Five bosons on Haldane's sphere at 2l = 8 with Coulomb repulsion

N = 5 bosons share the 9 orbitals of one Landau level on a sphere, a finite shell with l = 4. That is the value 2l = 2 N − 2 of Laughlin's ν = 1/2 state. With n_m the number of pairs of angular momentum 2l − m (m even), and Haldane's pseudopotentials V_m as coefficients,
H = 0.9872 n₀ + 0.3937 n₂ + 0.308 n₄ + 0.2757 n₆ + 0.2647 n₈.
These are the rounded values for 1/r (in units of e²/εℓ) in the n = 0 Landau level, with r the chord in magnetic lengths ℓ and radius √4. There is no neutralizing background. Bound the ground-state energy E.

Bounds are rounded outwards (lower ones down, upper ones up), and the certificate's constant down. Gaps come from the printed numbers.

The 5 numbers n_m ≥ 0 sum to 10. Spread evenly over the pair states they give 5.848, the mean energy of all 1,287 states. The occupations 100030001 of the L_z orbitals give E ≤ 4.541. An unrestricted condensate (50 ms) gives E ≤ 5.101. The best vector in 73 occupation states (9 ms) gives E ≤ 3.517. Gaps to the best upper bound are given as shares of the 2.331 gained below that mean.

Minimizing ⟨H⟩ over mean n_m, under conditions that every state obeys, bounds E from below. The rank-k density multipole has the square G_k = 5 + 2 Σ R_k(m) n_m ≥ 0, where the 6j symbol in R_k(m) = 9(−1)^m{4 4 8−m; 4 4 k} makes it a polynomial in x = (8 − m)(9 − m)/40 − 1: R₁ = x, R₂ = (120 x² + 3 x − 40)/77.
With G₁ alone, the minimum 3.469 has n₂ = 50/11 and n₄ = 60/11, where R₁ ≈ 0.050, −0.500 and G₁ = 0. Dually, with rounded multipliers, every V_m ≥ 0.3859 + 0.1558 R₁, and Σ R_k n_m ≥ −2.5, so E ≥ 10·0.3859 − 2.5·0.1558 ≥ 3.469.
With G₁ and G₂ alone, the minimum 3.497 has n₂ ≈ 5.27, n₄ = 130/33 and n₈ = 50/63, where R₂ ≈ −0.514, −0.149, 1.000 and G₁ = G₂ = 0. Dually, again with rounded multipliers, every V_m ≥ 0.4062 + 0.1838 R₁ + 0.0423 R₂, so E ≥ 10·0.4062 − 2.5·0.2261 ≥ 3.496.
Each row gives the bound, and the multipole that its minimum violates most, both from unrounded n_m.
conditions | E ≥ | gap | worst multipole | time
G_k, k ≤ 1 | 3.469 | 2.1% | G₂ = −1.3 | <1 ms
G_k, k ≤ 2 | 3.497 | 0.86% | all ≥ 0 | <1 ms
Onsager's choice, subtracting the potential's own multipole expansion, gives 2.879 (gap 27%).

A rounded certificate for the full linear program subtracts
0.092 G₁ + 0.021 G₂
from H, leaving the constant −0.56500 and pair energies ≥ 0.40607. So E ≥ 10·0.40607 − 0.56500 ≥ 3.495. The best trial state's excess of 0.022 over that sits, by unrounded values, in G₂ (81%) and n₆ (15%), with the other 4% in smaller terms. The unrounded certificate, which isn't printed, proves the stronger 3.497.

In all, 3.497 ≤ E ≤ 3.517, with the lower bound from the unrounded certificate.

The mean n_m at each optimum, and the structure factor from all the unrounded n_m (uncertified):
m | x | spread evenly | linear program | best trial
0 | 0.80 | 3.78 | 0 | 0.0003
2 | 0.05 | 2.89 | 5.27 | 5.86
4 | −0.50 | 2.00 | 3.94 | 2.19
6 | −0.85 | 1.11 | 0 | 1.65
8 | −1.00 | 0.22 | 0.79 | 0.29
G_k/5 for k = 1, …, 8, linear program: 0, 0, 1.10, 1.71, 1.11, 2.33, 1.41, 1.48.
Best trial: 0.00, 0.16, 0.79, 1.66, 1.90, 1.59, 1.52, 1.55.

Adding ⟨H⟩ ≤ 3.517 and extremizing each quantity proves that every ground state has ⟨n₀⟩ ≤ 0.05, 5.07 ≤ ⟨n₂⟩ ≤ 5.91, 5.44 ≤ ⟨G₅⟩ ≤ 10.68 and G₁ ≤ 0.218. As L(L + 1) = 20 G₁, its angular momentum is L ≤ 1, out of a possible 20.